Counting the bound states of a well between two plateaus

A particle on the line has H = −d²/dx² + V with V = 4 tanh⁴x + (1/2) tanh³x (ħ²/2m = 1). How many levels E₀ < E₁ < … lie below the continuum? Also enclose the highest of them.

Bounds are rounded outwards (lower ones down, upper ones up). Gaps and percentages come from the rounded numbers as printed.

Put t = tanh x ∈ (−1, 1), so that t′ = 1 − t² and V = 4t⁴ + t³/2, which tends to 7/2 on the left and 9/2 on the right. The continuum starts at 7/2, which is also the min–max value of any level that doesn't exist.

The Rosen–Morse potential V₀ = 35t²/4 + t/2 has levels eₙ = 35/4 − (5/2 − n)² − (1/16)/(5/2 − n)² while 5/2 − n > 1/2, and a continuum from 33/4. Since
  V − V₀ + 19/4 = 4t⁴ + t³/2 − 35t²/4 − t/2 + 19/4 = (t + 1)(1 − t)[(1 − t)(4t + 9/2) + 1/4] ≥ 0
min–max gives E₂ ≥ 33/4 − 19/4 = 7/2. So there are at most two levels.

Take φ = e^(−x/6) (sech x)^(2/3) and the orthogonal χ = (t + 1/4)φ. Matrix elements are taken as (g, Hh) = ∫(g′h′ + Vgh). Averaging over the normalized φ², (n + 4/3)⟨tⁿ⁺¹⟩ = n⟨tⁿ⁻¹⟩ − (1/3)⟨tⁿ⟩, so ⟨t⟩ = −1/4, ⟨t²⟩ = 13/28, ⟨t³⟩ = −11/56, ⟨t⁴⟩ = 35/104, ⟨t⁵⟩ = −1961/11648 and ⟨t⁶⟩ = 60761/221312. Then
  (φ, Hφ) = ⟨4t⁴ + t³/2 + 4t²/9 + 2t/9 + 1/36⟩ = 35/26 − 11/112 + 13/63 − 1/18 + 1/36 = 2077/1456
  (φ, Hχ) = ⟨4t⁵ + 3t⁴/2 + 89t³/72 + t²/2 − 7t/12 − 23/144⟩ = −1961/2912 + 105/208 − 979/4032 + 13/56 + 7/48 − 23/144 = −1125/5824
  (χ, Hχ) = ⟨4t⁶ + 5t⁵/2 + 59t⁴/18 + 329t³/288 − 37t²/12 − 23t/36 + 529/576⟩ = 60761/55328 − 9805/23296 + 2065/1872 − 517/2304 − 481/336 + 23/144 + 529/576 = 66537/55328
  ‖χ‖² = ⟨t² + t/2 + 1/16⟩ = 13/28 − 1/8 + 1/16 = 45/112
The Ritz values solve (E − 2077/1456)(E − 7393/2470) = 28125/302848, so E₀ ≤ 611323/276640 − √((216693/276640)² + 28125/302848) < 1.370 and E₁ ≤ 611323/276640 + √((216693/276640)² + 28125/302848) < 3.051. That is below 7/2, so the count is exactly two.

The Rosen–Morse potential V₀ = 187t²/36 + 11t/36 has levels eₙ = 187/36 − (11/6 − n)² − (121/5184)/(11/6 − n)² while 11/6 − n > √22/12, and a continuum from 44/9. Since
  V − V₀ + 43/25 = 4t⁴ + t³/2 − 187t²/36 − 11t/36 + 43/25 = 4(t² + t/16 − 13/20)² + (t + 1)(17/576 − 29t/2880) + 7/14400 ≥ 0
min–max gives E₁ ≥ 16079/3600 − 43/25 = 9887/3600.

So 2.746 ≤ E₁ ≤ 3.051, a gap of 64% of its binding energy (0.477). Numerically (uncertified) E₁ ≈ 3.0232. On the same scale the lower bound misses it by 58%, and the upper by 5.8%.